Delsarte–Yudin bounds for 18 axes on ℝP³ with the flat-topped repulsion exp(−(r/0.8)⁸)

N = 18 undirected axes in ℝ⁴ act as classical particles. Two at an angle θ have the distance r = sin θ. (As unit quaternions they are orientations of a rigid body, and θ is half the rotation angle.) The energy E sums exp(−(r/0.8)⁸) over all 153 pairs, and E₀ is its minimum. Particles may coincide.

Bounds are rounded outwards (lower ones down, upper ones up). Gaps and the slack on the trial come from the printed bounds, and shares of the slack are rounded so that they add up.

Write exp(−(r/0.8)⁸) as f(t), with t = cos²θ. The zonal polynomials of ℝP³ are P₁ = (4t − 1)/3, P₂ = (16t² − 12t + 1)/5, P₃ = (64t³ − 80t² + 24t − 1)/7, P₄ = (256t⁴ − 448t³ + 240t² − 40t + 1)/9, P₅ = (1024t⁵ − 2304t⁴ + 1792t³ − 560t² + 60t − 1)/11, … By the addition theorem, each structure factor S_k = 1 + (1/9) Σ_pairs P_k(t) is a sum of squares. For h = Σ c_k P_k,
E = 162 c₀ − 9 h(1) + Σ_pairs (f − h) + 9 Σ_(k≥1) c_k S_k,
so E₀ ≥ 162 c₀ − 9 h(1) if h ≤ f and c₁, c₂, … ≥ 0. Numerically f = 0.260 + 1.01 P₁ + 0.0670 P₂ − 0.512 P₃ + 0.0783 P₄ + 0.175 P₅ − 0.0629 P₆ + … The negative P₃ term rules out h = f.

Linear programs find h, and interval arithmetic proves h ≤ f. The dual optimum (uncertified) gives a particle w partners at each contact point t, and its first negative S_k shows the least degree worth trying next.
degree | t (w) with w ≥ 0.01 | f(t) | lower bound | next S_k ≤ −0.002 (k ≤ 20) | seconds
1 | 0.206 (17) | 0.094 | 14.29 | S₂ = −1.7 | 0.06
2 | 0.167 (16.2), 1 (0.8) | 0.057, 1 | 15.42 | – | 0.06

The best of 300 descents puts the particles on 10 sites, to within r = 0.02: 8 sites holding 2 and 2 sites holding 1. Pairs of sites lie at t = 0 (×1), 0.040 (×4), 0.160 (×8), 0.180 (×16), 0.200 (×16). Its S_k start 0.026, 0.29, 4.0, 0.66, 1.8, 2.8. Its verified energy gives 15.42 ≤ E₀ ≤ 16.86. Relative to the upper bound, the gap is 15% at degree 1 and 8.5% at 2.

A short certificate is exactly
h = 0.1499 + 0.717 P₁ + 0.133 P₂,
with h ≤ f proved on 9 subintervals. It has h(1) = 0.9999 against f(1) = 1, so E₀ ≥ 15.28. Its slack on the trial is 1.58. From unrounded values, the S_k supply 32.8% of that, including S₁ (10.7%) and S₂ (22.1%). The table shares out the rest, assigning the trial's pairs to the nearest local minimum of f − h.
t | P₁, P₂ | f | h | pairs | share of slack
0.167 | −0.111, −0.112 | 0.0567 | 0.0557 | 145 | 67.1%
1 | 1, 1 | 1.0000 | 0.9999 | 8 | 0.1%

The same h gives E₀ ≥ 0.07495N² − 0.49995N for every N.
N | lower | trial's sites × occupancy | upper
16 | 11.18 | 6×2 + 4×1 | 12.75
17 | 13.16 | 7×2 + 3×1 | 14.84
18 | 15.28 | 8×2 + 2×1 | 16.86
19 | 17.55 | 9×2 + 1×1 | 19.15
20 | 19.98 | 1×3 + 8×2 + 1×1 | 22.11

Must particles come close? If all pairs have r ≥ r₀, h ≤ f is only needed there, and degree 20 gives E ≥ 15.53 for r₀ = 0.1, E ≥ 16.19 for r₀ = 0.2 and E ≥ 17.56 for r₀ = 0.3. The last exceeds the upper bound, so every ground state has a pair with r < 0.3.